7 repelling beads joined by 10 springs

Classical beads a to g move in three dimensions. Each of the springs ab, ac, af, bc, bd, be, bf, bg, de, ef has the energy r²/2, and each of the 21 pairs of beads adds 1/r², r being their distance. Springs can cross. Enclose the lowest energy E₀.

Bounds are rounded outwards (lower ones down, upper ones up), the best c down, and energies in other dimensions up. Gaps come from the printed bounds.

For any w > 0, 1/r² ≥ m(w) − wr²/2 with m = √(2w), and equality at w = 2/r⁴. Giving each pair a weight w leaves Σ m(w) plus a quadratic form in the positions, with the matrix Ω = L − L(w), where L is the springs' graph Laplacian and L(w) that of the weights. So Ω ⪰ 0 proves E₀ ≥ Σ m(w).

Equal weights. The degrees are 3, 6, 2, 2, 3, 3, 1, and det(λ − L) = λ(λ − 1)(λ − 7)(λ² − 5λ + 5)(λ² − 7λ + 11). Its lowest nonzero root, 1, must cover the eigenvalue 7w of L(w), so w = 0.1428 (rounded down) and E₀ ≥ 11.22.

Paths. There are 10, 11 pairs at graph distances D = 1, 2. Try w = c/D⁴. By Cauchy–Schwarz a pair's r² is at most D times the sum of r² along a shortest path, so it loads each spring there by c/D³, shared equally among such paths. The loads, divided by c, are
bg: 1 + 5/8 = 1.625
bc bd: 1 + (7/2)/8 = 1.4375
ab be: 1 + (5/2)/8 = 1.3125
bf: 1 + 2/8 = 1.25
af ef: 1 + 1/8 = 1.125
ac de: 1 + (1/2)/8 = 1.0625
Loads up to 1 keep Ω ⪰ 0, so c ≈ 0.6154. The unrounded c gives m ≈ 1.1094, 0.2774 and E₀ ≥ 14.14. Testing Ω directly allows c = 0.7272, for 15.37.

Free weights. E is convex in the Gram matrix of the beads, so its minimum in 6 dimensions is easy to find, and its unrounded distances give the best w, here rounded down.
pairs | D | r | w | m
ab be | 1 | 1.294 | 0.712 | 1.19331
ac de | 1 | 1.191 | 0.994 | 1.40996
af ef | 1 | 1.217 | 0.911 | 1.34981
bc bd | 1 | 1.363 | 0.579 | 1.07610
bf | 1 | 1.287 | 0.728 | 1.20665
bg | 1 | 1.423 | 0.487 | 0.98691
ad ce | 2 | 2.520 | 0.0495 | 0.31464
ae | 2 | 2.110 | 0.1 | 0.44721
ag eg | 2 | 2.317 | 0.0694 | 0.37256
cd | 2 | 2.338 | 0.0669 | 0.36579
cf df | 2 | 2.139 | 0.0954 | 0.43681
cg dg | 2 | 2.130 | 0.097 | 0.44045
fg | 2 | 2.402 | 0.06 | 0.34641
Ω has the diagonal 0.164, 2.203, 0.118, 0.118, 0.164, 0.199, 0.12, and exact elimination finds only the positive pivots 0.164, 1.70, 0.008, 0.006, 0.005, 0.0006. So E₀ ≥ 16.5402. Weights of 14 digits (<0.01 s) give 16.547890, and with the best of 150 descents in 3D,
16.547890 ≤ E₀ ≤ 16.547891.

Relative to the upper bound, the gap is 32% with equal weights, 15% with paths, 7.1% with the best c and under 0.0001% with free weights. The relaxed optimum spans 3 dimensions (numerically), with Σx² = 4.96, 3.82, 1.78 along its principal axes. The best energies found in 1D (23.3752) and in 2D (16.6785) obey the same bound.